The binding threshold of a well with an algebraic tail in three dimensions

(a) A particle in three dimensions has H = −∇² + V with V = gP and P = 1/(1 + r²) − (5/2)/(1 + r²)³ (ħ²/2m = 1). Enclose the coupling g* > 0 above which it has a negative level with angular momentum ℓ = 2.
(b) As in (a), with ℓ = 3.

Bounds are rounded outwards (lower ones down, upper ones up). Gaps and percentages come from the rounded numbers as printed.

(a) Writing ψ = r²Yf(r), with Y a spherical harmonic, makes f a radial function in 7 dimensions, with ∇²f = f″ + 6f′/r and weight r⁶. Put y = 1/(1 + r²) ∈ (0, 1], so that y′ = −2ry², r² = 1/y − 1 and P = y − 5y³/2. For real W(r), integrating ‖f′ + Wf‖² by parts gives H = A†A + U, with A = d/dr + W and U = V + div W − W², where div W = W′ + 6W/r. As A†A ≥ 0, H ≥ inf U, and a number lies under U if the difference can be written with no negative term. If U ≥ 0 at some g, nothing binds there or at any smaller g.

At g = 44, W = 19ry/2 has
  div W = 95y/2 + 19y² and W² = 361y/4 − 361y²/4
  U = 5y/4 + 437y²/4 − 110y³ = y(1 − y)(3/4 + 110y) + y/2 ≥ 0
so g* ≥ 44.

At g = 85, W = r(11y + 8y²) has
  div W = 55y + 46y² + 32y³ and W² = 121y + 55y² − 112y³ − 64y⁴
  U = 19y − 9y² − 137y³/2 + 64y⁴ = 64y²(y − 3/4)² + (55/2)y(y − 9/11)² + 13y/22 ≥ 0
so g* ≥ 85.

Take f = φ = y⁹. Averaging over the normalized φ², ⟨yⁿ⁺¹⟩/⟨yⁿ⟩ = (2n + 29)/(2(n + 18)), so ⟨y⟩ = 29/36, ⟨y²⟩ = 899/1368 and ⟨y³⟩ = 9889/18240. Then
  kinetic = ⟨324y − 324y²⟩ = 261 − 8091/38 = 1827/38
  potential/g = ⟨y − 5y³/2⟩ = 29/36 − 9889/7296 = −12035/21888
so it binds once g > (1827/38)/(12035/21888) = 36288/415, and g* ≤ 36288/415 < 87.45.

So 85.00 ≤ g* ≤ 87.45, a gap of 2.8% of g* itself. Numerically (uncertified) g* ≈ 87.273. On the same scale the lower bounds 44.00 and 85.00 miss it by 50% and 2.6%, and the upper by 0.20%.

(b) Writing ψ = r³Yf(r), with Y a spherical harmonic, makes f a radial function in 9 dimensions, with ∇²f = f″ + 8f′/r and weight r⁸. For real W(r), integrating ‖f′ + Wf‖² by parts gives H = A†A + U, with A = d/dr + W and U = V + div W − W², where div W = W′ + 8W/r.

At g = 74, W = 25ry/2 has
  div W = 175y/2 + 25y² and W² = 625y/4 − 625y²/4
  U = 21y/4 + 725y²/4 − 185y³ = y(1 − y)(15/4 + 185y) + 3y/2 ≥ 0
so g* ≥ 74.

At g = 145, W = r(16y + 9y²) has
  div W = 112y + 77y² + 36y³ and W² = 256y + 32y² − 207y³ − 81y⁴
  U = y + 45y² − 239y³/2 + 81y⁴ = 81y²(y − 239/324)² + y + 1199y²/1296 ≥ 0
so g* ≥ 145.

Take f = φ = y¹². Averaging over the normalized φ², ⟨yⁿ⁺¹⟩/⟨yⁿ⟩ = (2n + 39)/(2(n + 24)), so ⟨y⟩ = 13/16, ⟨y²⟩ = 533/800 and ⟨y³⟩ = 1763/3200. Then
  kinetic = ⟨576y − 576y²⟩ = 468 − 9594/25 = 2106/25
  potential/g = ⟨y − 5y³/2⟩ = 13/16 − 1763/1280 = −723/1280
so it binds once g > (2106/25)/(723/1280) = 179712/1205, and g* ≤ 179712/1205 < 149.14.

So 145.00 ≤ g* ≤ 149.14, a gap of 2.8% of g* itself. Numerically (uncertified) g* ≈ 148.894. On the same scale the lower bounds 74.00 and 145.00 miss it by 50% and 2.6%, and the upper by 0.17%.